Ground-state bootstrap of a double well coupled to two harmonic modes

On the whole of ℝ³, with ħ = 1, H = ½(p_x² + p_y² + p_z²) + V and
  V = (x² − 1)² + 2(y − x/2)² + 3(z − y)².
Bound the ground energy E₀ on both sides.

Bounds, including derived ones, are rounded outwards (lower ones down, upper ones up). Widths and growth factors come from the printed numbers, and keep two significant digits.

Expanded, V = x⁴ − 1.5x² − 2xy + 5y² − 6yz + 3z² + 1. The ground state is invariant under (x, y, z) → (−x, −y, −z). The partial derivatives of V are
  V_x = 4x³ − 3x − 2y
  V_y = −2x + 10y − 6z
  V_z = −6y + 6z
Stationarity, ⟨[H, O]⟩ = 0, gives
  O = xp_x: ⟨p_x²⟩ = 4⟨x⁴⟩ − 3⟨x²⟩ − 2⟨xy⟩
  O = yp_y: ⟨p_y²⟩ = −2⟨xy⟩ + 10⟨y²⟩ − 6⟨yz⟩
  O = zp_z: ⟨p_z²⟩ = −6⟨yz⟩ + 6⟨z²⟩
  O = xp_y − yp_x: −4⟨x³y⟩ − 2⟨x²⟩ + 13⟨xy⟩ − 6⟨xz⟩ + 2⟨y²⟩ = 0
  O = xp_z − zp_x: −4⟨x³z⟩ − 6⟨xy⟩ + 9⟨xz⟩ + 2⟨yz⟩ = 0
So E₀ = ⟨ε⟩, with ε = 3x⁴ − 3x² − 4xy + 10y² − 12yz + 6z² + 1.

Every state has ⟨O†O⟩ ≥ 0, and the ground state also has ⟨O†[H, O]⟩ ≥ 0, as O cannot lower its energy. For O = ∂_x + W, with a polynomial W, these are ⟨P⟩ ≥ 0 and ⟨N⟩ ≥ 0, where
  P = xV_x + W² − W_x, N = ½V_xx − 2WV_x + 0.5|∇W|², and likewise in the other variables.

From below:
  O = ∂_x + 0.8x − 0.6y − 0.3z: P₁ = 4x⁴ − 2.36x² − 2.96xy − 0.48xz + 0.36y² + 0.36yz + 0.09z² − 0.8
  O = ∂_y − 0.6x + 2.7y − 1.2z: P₂ = 0.36x² − 5.24xy + 1.44xz + 17.29y² − 12.48yz + 1.44z² − 2.7
  O = ∂_z − 0.3x − 1.2y + 2z: P₃ = 0.09x² + 0.72xy − 1.2xz + 1.44y² − 10.8yz + 10z² − 2
  ε − 0.5P₁ − 0.5P₂ − 0.5P₃ = x⁴ − 2.045x² − 0.26xy + 0.12xz + 0.455y² − 0.54yz + 0.235z² + 3.75
This equals 2.63 + Σ vᵀGv, where the positive pivots of G's Gaussian elimination show that it is a sum of squares:
  v = (x², 1), G = [1, −1.0475; −1.0475, 1.12], pivots ≈ 1.0, 0.023
  v = (z, y, x), G = [0.235, −0.27, 0.06; −0.27, 0.455, −0.13; 0.06, −0.13, 0.05], pivots ≈ 0.24, 0.14, 0.0089
Hence E₀ ≥ 2.63.

Give weight 1 to x and weight 2 to y, z and each momentum. Both conditions, for all O up to a total weight, and stationarity, for products of two such O, form a semidefinite program in the moments. Its least and greatest ⟨H⟩ bound E₀, and its duals are checked exactly. The width between the bounds is relative to the zero-point energy, E₀ − min V ≈ 3.51.

constraints | free moments | lower | upper | width | seconds
⟨V⟩ with position moments only | 7 | 0 | none | — | 0.02
weight 2, without ⟨O†[H, O]⟩ ≥ 0 | 6 | 2.78 | none | — | 0.02
weight 2 (8 operators) | 6 | 2.78 | 3.71 | 0.26 | 0.04
weight 3 (14 operators) | 15 | 3.464 | 3.71 | 0.070 | 0.08
weight 4 (35 operators) | 31 | 3.50677 | 3.50760 | 2.4×10⁻⁴ | 0.4
weight 5 (56 operators) | 69 | 3.50698319 | 3.5069855 | 6.6×10⁻⁷ | 2
weight 6 (112 operators) | 107 | 3.50698414 | 3.50698415 | 2.8×10⁻⁹ | 15

Trial states give E₀ ≤ 3.94 (Hartree product) and E₀ ≤ 3.5069878 (24 oscillator states a variable). The bootstrap's upper bound passes the first at weight 2.

With constraints left out at weight 4, each bound's distance from the opposite end of the best interval, [3.50698414, 3.50698415], grows by the factor in brackets:

restriction | lower | upper
momenta appear in no product | 3.449 (×270) | 3.71 (×330)
no O above weight 2 mixes variables | 3.5020 (×23) | 3.63 (×200)
⟨O†O⟩ only without momenta | 2.52 (×4600) | 3.63 (×200)
no O of weight 4 acts on x | 3.464 (×200) | 3.70 (×310)
no O of weight 4 acts on z | 3.5057 (×6.0) | 3.581 (×120)

The same constraints bound other means. The further columns are uncertified.

mean of | certified at weight 4 | a loose optimum at weight 2, without ⟨O†[H, O]⟩ ≥ 0 | Hartree product state
x² | [0.5662, 0.5675] | 1.044 | 0.46
y² | [0.29724, 0.29758] | 0.40 | 0.16
z² | [0.36993, 0.37027] | 0.47 | 0.20
xy | [0.18830, 0.18896] | 0.41 | 0 within 10⁻⁴
yz | [0.19448, 0.19483] | 0.30 | 0 within 10⁻⁴
xz | [0.17091, 0.17158] | 0.38 | 0 within 10⁻⁴
x⁴ | [0.7002, 0.7020] | 1.091 | 0.50
p_x² | [0.7255, 0.7276] | 0.42 | 0.63

The loose optimum has ⟨x⁴⟩/⟨x²⟩² = 1.00, as if |x| took a single value, while the true ratio is in [2.174, 2.190]. The variance of z is at least 0.369, so the dipole sum rule makes its polarizability at least 4 × 0.369² ≥ 0.544. The harmonic approximation min V + ½Σω, with min V ≈ 0 and ω ≈ 1.22, 2.95, 3.85, gives 4.01, which is provably too high.